Weighted clusters for the spin-1/2 Heisenberg model in a field on the diamond-decorated body-centred cubic lattice, J = (1, 1), h = 1.5

Spins 1/2 sit on the infinite body-centred cubic lattice with every bond replaced by a bonded pair of sites, each joined to both its ends. Its 3D cell has nine sites (A, B1 to B8), and B1(1,0,0) is B1 shifted by (1,0,0) cells. Each cell's 20 bonds form two symmetry classes:
class 1, J₁ = 1: A–B1, A–B1(1,0,0), A–B2, A–B2(−1,−1,−1), A–B3, A–B3(0,0,1), A–B4, A–B4(0,1,0), A–B5, A–B5(0,0,1), A–B6, A–B6(0,1,0), A–B7, A–B7(1,0,0), A–B8, A–B8(−1,−1,−1) (making a connected net)
class 2, J₂ = 1: B1–B7, B2–B8, B3–B5, B4–B6 (making dimers)
H = Σ J Sᵢ·Sⱼ − h Σ Sᶻᵢ counts each bond once, with h = 1.5 and ħ = 1. Bound the ground-state energy per site, e.

Bounds are rounded outwards (lower ones down, upper ones up), and the levels in the term-by-term sum down. Gaps and percentages come from the printed numbers.

Let c₁, c₂ be the means of ⟨S·S⟩ over each class and m(A), m(B) those of ⟨Sᶻ⟩ over each letter's sites. Then e = (16/9)c₁ + (4/9)c₂ − (1/6)m(A) − (4/3)m(B). Let each bond take the field 0.09375 |J| from an A site and 0.5 |J| from a B site. One bond splits by its total Sᶻ, with levels −0.25 ± √(0.5² + 0.203125²), −0.046875, 0.546875 in class 1; −0.75, 0.25, −0.25, 0.75 in class 2. Term by term, e ≥ −(16/9) × 0.7897 − (4/9) × 0.75 > −1.7373.

Any state bounds e from above. These repeat a unit along the given cell vectors, perhaps with commuting or disjoint gates on top, so that interval arithmetic can evaluate them on the infinite lattice.
optimized unit | repeated by | e ≤
nine unentangled spins | (1,0,0) (0,1,0) (0,0,1) | −0.9166
nine spins with 20 commuting gates exp(−iθSᶻSᶻ), one a bond, in local axes | (1,0,0) (0,1,0) (0,0,1) | −0.9683
one 16-site and one 11-site cluster | (1,1,3) (1,0,0) (0,1,0) | −0.9459
one 16-site and one 11-site cluster joined by three 4-site gates | (1,1,3) (1,0,0) (0,1,0) | −0.9558

For Anderson's cluster bound, spread one cell's total couplings, 16 for c₁, 4 for c₂, −1.5 for m(A) and −12 for m(B), over the matching terms in a cluster, to make an operator W. Averaged over its symmetry copies, ⟨W⟩ = 9e in the ground state, so e ≥ λ/9 for its lowest eigenvalue λ. The weights can be tuned, and other terms added with weights that cancel over equivalent places, since neither changes that average. These are six of 44 clusters tried with tuned weights, each the best trade-off of bound and simplicity in its size range, except IV, picked as a weaker contrast:
I, B1 with its three neighbours and one further site: B1, A(−1,0,0), B7, A, B1(−1,0,0)
II, a class-1 bond with five of its 16 neighbours: A, B1, B7, A(−1,0,0), B3, B4, B8
III, a class-1 bond with seven of its 16 neighbours: A, B1, B7, A(−1,0,0), B1(1,0,0), B7(1,0,0), B3, B4, B8
IV, a triangle with six of its 15 neighbours: A, B1, B7, B2, B3, B4, B5, B6, B8
V, a triangle with nine of its 15 neighbours: A, B1, B7, A(−1,0,0), B1(1,0,0), B7(1,0,0), B2, B3, B4, B5, B6, B8
VI, a triangle with eight of its 15 neighbours and three further sites: A, B1, B7, B1(1,0,0), B7(1,0,0), B3(0,0,1), B4(0,1,0), B5(0,0,1), B6(0,1,0), B2(−1,−1,−1), B8(−1,−1,−1), A(0,1,0), A(0,0,1), A(−1,−1,−1)

The table has certified lower bounds on e, with the number of free weights in brackets. The gap is from a row's best bound to the best trial state's energy, relative to that energy's magnitude, 0.9683.
cluster | sites | bonds by class | equal weights | tuned weights | added pair terms | added three-site terms | gap | seconds
I | 5 | 5+1 | −1.1067 | −1.0778 (7) | −1.0778 (15) | −1.0778 (27) | 11% | 0.3
II | 7 | 7+1 | −1.0841 | −1.0422 (7) | −1.0421 (17) | −1.0421 (35) | 7.6% | 0.6
III | 9 | 9+2 | −1.0601 | −1.0190 (12) | −1.0189 (34) | −1.0189 (93) | 5.2% | 2
IV | 9 | 8+4 | −1.0278 | none free | none free | none free | 6.1% | 0.9
V | 12 | 12+5 | −1.0337 | −0.9966 (8) | −0.9966 (22) | −0.9966 (70) | 2.9% | 6
VI | 14 | 16+5 | −1.0474 | −0.9941 (8) | −0.9933 (24) | not run | 2.6% | 18
On VI, tuned weights close 67% of the gap from −1.0474 and added pair terms 1.0%.

Number the sites of V from 1 to 12. Each row's terms share its weight evenly.
for | terms | equal weight | mean in a ground state of that W | tuned weight
c₁ | 1–2, 1–3 | 8/3 | −0.265 | 4.5
c₁ | 1–5, 1–6 | 8/3 | −0.301 | 2.3
c₁ | 1–7, 1–8, 1–9, 1–10, 1–11, 1–12 | 8 | −0.301 | 7.1
c₁ | 2–4, 3–4 | 8/3 | −0.472 | 2.1
c₂ | 2–3 | 0.8 | 0.250 | 1.8
c₂ | 5–6 | 0.8 | 0.250 | 0.5
c₂ | 7–12, 8–10, 9–11 | 2.4 | 0.250 | 1.7
m(A) | 1 | −0.75 | −0.413 | −0.4
m(A) | 4 | −0.75 | −0.322 | −1.1
m(B) | 2, 3 | −2.4 | 0.404 | −11.8
m(B) | 5, 6 | −2.4 | 0.491 | 0
m(B) | 7, 8, 9, 10, 11, 12 | −7.2 | 0.491 | −0.2
Equal weights let c₁ be −0.472 on 2–4 but −0.265 on the equivalent 1–2. Tuning gives these two terms the weights 1.1 and 2.3, and both means become −0.299 in a mixture of the tuned W's lowest states. For total Sᶻ = 2, 3, 4, 5, 6, W's lowest levels are −8.8080, −8.8961, −8.9694, −8.9395, −1.7500, and no other sector goes below the least of them. With these rounded weights, interval Cholesky factorization proves W ≥ −8.9694, so e ≥ −0.9966.

The best lower bound is the table's entry for VI with added pair terms, whose certificate isn't printed. So −0.9933 ≤ e ≤ −0.9683, which is 0.0517 to 0.0767 below the unentangled state's −0.9166.
uncertified mean | optimum of cluster VI | best trial state | difference × coefficient in e
c₁ | −0.2974 | −0.2793 | 0.0322
c₂ | 0.2500 | 0.2500 | 0.0000
m(A) | −0.4273 | −0.4497 | 0.0037
m(B) | 0.4852 | 0.4934 | −0.0109
The last column adds up to 0.0250, which is cluster VI's gap.

Retuning cluster V, without added terms, at other values of h gives these bounds, beside its uncertified means:
h | e ≥ | c₁ | c₂ | m(A) | m(B)
0 | −0.4223 | −0.11 | −0.52 | 0.001 | −0.0004
0.5 | −0.6135 | −0.30 | 0.25 | −0.41 | 0.48
1 | −0.8050 | −0.30 | 0.25 | −0.41 | 0.48
2 | −1.1885 | −0.30 | 0.25 | −0.42 | 0.48
2.5 | −1.3805 | −0.30 | 0.25 | −0.43 | 0.49
3.5 | −1.7649 | −0.30 | 0.25 | −0.44 | 0.49
Used as a trial state at another h, the original ground state has energy e + (−(1/9)m(A) − (8/9)m(B))(h − 1.5), which can't be below that row's bound. Since e ≤ −0.9683, h = 3.5 gives (1/9)m(A) + (8/9)m(B) ≤ (−1.7649 + 0.9683)/(−2) ≤ 0.399 and h = 0 gives (1/9)m(A) + (8/9)m(B) ≥ (−0.4223 + 0.9683)/1.5 ≥ 0.364.